Bounds from concavity in the spinless t–V model on a chain with triangles, four-rings and four sites per cell at n = 3/8

Spinless fermions move on an infinite one-dimensional lattice with sites A, B, C and D in each cell. Each cell's bonds, with the far end's cell offset in brackets, are of five types:
  α: A–C, B–D
  β: A–D
  γ: B–C
  δ: B–B(1), C–C(1)
  ζ: B–C(1)
Coordination numbers are 2 for A and D, and 5 for B and C.

  H = Σ_bonds [−t T_ij + V n_i n_j],

with T_ij = c†_i c_j + h.c. and n_i = c†_i c_i. Here t = 1 and V = 3. There are n = 3/8 fermions per site, or 3/2 per cell, and e is the ground-state energy per site. What do energy bounds at other values of V prove about w = ⟨∂H/∂V⟩ per site, in any ground state at V = 3?

Bounds on e and w are rounded outwards (lower ones down, upper ones up). Gaps come from the printed numbers.

Here w = 0.5⟨n_i n_j on α bonds⟩ + 0.25⟨n_i n_j on β bonds⟩ + 0.25⟨n_i n_j on γ bonds⟩ + 0.5⟨n_i n_j on δ bonds⟩ + 0.25⟨n_i n_j on ζ bonds⟩, averaged over equivalent terms. The ground state at V = 3 is a trial state at any other V, so e(V) ≤ e(3) + (V − 3)w. A lower bound at a larger V therefore limits w from below, and one at a smaller V from above.

Lower bounds come from Anderson's argument. In a symmetry-averaged state equivalent terms have equal means, so one cell of H − μ Σ n_i has the same mean as any cluster operator h with the same total coefficient for each type of term. That mean is at least the lowest level of h over all particle numbers. The equivalent sites are A ~ D and B ~ C. The coefficients are optimized on the sites B0 A1 B1 C1 D1 C2, and then on A0 B0 C0 D0 A1 B1 C1 D1 A2 B2 C2 D2 C3, in 3 s a point. Sites are named by position, so B1 is site B of cell 1. Upper bounds are from matrix-product states of bond dimension up to 56. The gap between the two is given relative to the energy that the upper bound gains over uncorrelated sites, filled at random.

At V = 3, with sites numbered from 1 as listed, the coefficients on six sites, at μ = 1.577, round to
  h = −2(T_24 + T_35)/2 − T_25 − T_34 − 2(T_13 + T_46)/2 − (T_14 + T_36)/2 + 6(n_2 n_4 + n_3 n_5)/2 + 3 n_2 n_5 + 3 n_3 n_4 + 6(n_1 n_3 + n_4 n_6)/2 + 3(n_1 n_4 + n_3 n_6)/2 − 3.154(n_2 + n_5)/2 − 1.233(n_1 + n_6)/2 − 1.921(n_3 + n_4)/2.
With 0, 1, 2, … fermions the lowest levels are about 0.00, −3.64, −4.921, −4.921, −2.63, 3.93, 14.69. The proved minimum gives e ≥ [−4.9210 + 1.577 × 1.5]/4 ≥ −0.639.

At V = 6, the coefficients on six sites, at μ = 2.46, round to
  h = −2(T_24 + T_35)/2 − T_25 − T_34 − 2(T_13 + T_46)/2 − (T_14 + T_36)/2 + 12(n_2 n_4 + n_3 n_5)/2 + 6 n_2 n_5 + 6 n_3 n_4 + 12(n_1 n_3 + n_4 n_6)/2 + 6(n_1 n_4 + n_3 n_6)/2 − 4.92(n_2 + n_5)/2 − 1.82(n_1 + n_6)/2 − 3.1(n_3 + n_4)/2.
The levels are about 0.00, −4.34, −5.927, −5.927, −1.48, 11.59, 32.16. The proved minimum gives e ≥ [−5.9271 + 2.46 × 1.5]/4 ≥ −0.560.

The table's other lower bounds, including all those on 13 sites, come from separate certificates that are not shown. Unless stated otherwise, what follows uses the better lower bound in each row.
V | lower bound, 6 sites | lower bound, 13 sites | upper bound | uncorrelated sites | gap
0 | −0.818 | −0.739 | – | – | –
0.75 | −0.756 | −0.657 | – | – | –
1.5 | −0.708 | −0.595 | −0.563 | 0.369 | 3.4%
2.25 | −0.670 | −0.544 | – | – | –
3 | −0.639 | −0.503 | −0.468 | 0.738 | 2.9%
4.5 | −0.593 | −0.443 | – | – | –
6 | −0.560 | −0.402 | −0.367 | 1.477 | 1.9%
9 | −0.517 | −0.353 | – | – | –
12 | −0.492 | −0.325 | – | – | –

The chords from V = 3 are:
  to 0: w ≤ (−0.468 + 0.739)/3 ≤ 0.091
  to 0.75: w ≤ (−0.468 + 0.657)/2.25 ≤ 0.084
  to 1.5: w ≤ (−0.468 + 0.595)/1.5 ≤ 0.085
  to 2.25: w ≤ (−0.468 + 0.544)/0.75 ≤ 0.102
  to 4.5: w ≥ (−0.443 + 0.468)/1.5 ≥ 0.016
  to 6: w ≥ (−0.402 + 0.468)/3 ≥ 0.022
  to 9: w ≥ (−0.353 + 0.468)/6 ≥ 0.019
  to 12: w ≥ (−0.325 + 0.468)/9 ≥ 0.015
So 0.022 ≤ w ≤ 0.084, from V = 6 and 0.75. The trial state has 0.051 (uncertified). With six sites the range is −0.003 to 0.117. The short chord to 4.5 is not the best, and over so small a step the gap 0.035 amounts to 0.023 in w.

At V = 1.5 the best chords go to 3 and 0: w ≥ (−0.503 + 0.563)/1.5 ≥ 0.040 and w ≤ (−0.563 + 0.739)/1.5 ≤ 0.118, against 0.078 in the trial state.
At V = 6 the best chords go to 12 and 3: w ≥ (−0.325 + 0.367)/6 ≥ 0.007 and w ≤ (−0.367 + 0.503)/3 ≤ 0.046, against 0.021 in the trial state.
These two ranges overlap, so they do not prove that w changes at all. Concavity also fills in the table: e(3.75) is at least the average of −0.503 and −0.443, so at least −0.473, and at most −0.468 + 0.75 × (0.084) ≤ −0.405.